Delsarte–Yudin bounds for 11 particles on the sphere S⁴ with the attractive–repulsive power law r² − 3r

N = 11 classical particles lie on the unit sphere in ℝ⁵, and r is the chord between two. The energy E sums r² − 3r over all 55 pairs, and E₀ is its minimum. Particles may coincide.

Bounds, including those on the energy's second difference in N, are rounded outwards (lower ones down, upper ones up). Gaps and the slack on the trial come from the printed bounds, and shares of the slack are rounded so that they add up.

Write r² − 3r as f(t), with t = x·y = 1 − r²/2. The zonal polynomials of S⁴ are P₁ = t, P₂ = (5t² − 1)/4, P₃ = (7t³ − 3t)/4, P₄ = (21t⁴ − 14t² + 1)/8, P₅ = (33t⁵ − 30t³ + 5t)/8, … By the addition theorem, each structure factor S_k = 1 + (2/11) Σ_pairs P_k(t) is a sum of squares. For h = Σ c_k P_k,
E = 60.5 c₀ − 5.5 h(1) + Σ_pairs (f − h) + 5.5 Σ_(k≥1) c_k S_k,
so E₀ ≥ 60.5 c₀ − 5.5 h(1) if h ≤ f and c₁, c₂, … ≥ 0. Numerically f = −2.11 + 0.286 P₁ + 0.582 P₂ + 0.288 P₃ + 0.176 P₄ + 0.120 P₅ + 0.0873 P₆ + 0.0666 P₇ + 0.0526 P₈ + … No coefficient with 1 ≤ k ≤ 20 is below −10⁻⁵.

Linear programs find h, and interval arithmetic proves h ≤ f. The dual optimum (uncertified) gives a particle w partners at each contact point t, and its first negative S_k shows the least degree worth trying next.
degree | t (w) with w ≥ 0.01 | f(t) | lower bound | next S_k ≤ −0.002 (k ≤ 20) | seconds
1 | −0.1 (10) | −2.25 | −123.74 | S₂ = −1.4 | 0.02
2 | −1 (1.2), 0.022 (8.8) | −2, −2.24 | −121.607 | S₃ = −0.34 | 0.02
3 | −0.847 (1.6), 0.047 (8.4) | −2.072, −2.236 | −121.481 | – | 0.03

The best of 300 descents has, numerically, 3 kinds of site (5 + 5 + 1). Its pairs lie at t = −0.979 (×5), −0.438 (×5), −0.175 (×10), −0.010 (×10), 0.110 (×20), 0.245 (×5), where f = −2.010, −2.212, −2.249, −2.244, −2.222, −2.176 (at the unrounded t). Its S_k start 0.00012, 0.00053, 0.14, 2.4, 0.40, 1.4, 0.23, 1.7. Its verified energy gives −121.481 ≤ E₀ ≤ −121.367. Random positions average −116.286, so the correlation energy (the amount that the upper bound saves) is 5.081. Relative to the correlation energy, the gap is 47% at degree 1, 4.7% at 2 and 2.2% at 3.

A short certificate is exactly
h = −2.1443 + 0.18 P₁ + 0.394 P₂ + 0.072 P₃,
with h ≤ f proved on 12 subintervals. It has h(1) = −1.4983 against f(1) = 0, so E₀ ≥ −121.490. Its slack on the trial is 0.123. From unrounded values, the S_k supply 46.0% of that, including S₃ (45.0%). The table shares out the rest, assigning the trial's pairs to the nearest local minimum of f − h.
t | P₁, P₂, P₃ | f | h | pairs | share of slack
−0.819 | −0.819, 0.588, −0.347 | −2.0841 | −2.0849 | 10 | 18.0%
0.048 | 0.048, −0.247, −0.036 | −2.2356 | −2.2356 | 45 | 36.0%

The same h gives E₀ ≥ −1.07215N² + 0.74915N for every N.
N | lower | upper
9 | −80.102 | −79.867
10 | −99.7235 | −99.7056
11 | −121.490 | −121.367
12 | −145.400 | −145.269
13 | −171.455 | −171.290
With the best bounds for 11, this puts E₀(12) − 2E₀(11) + E₀(10) between −2.39 and −2.01.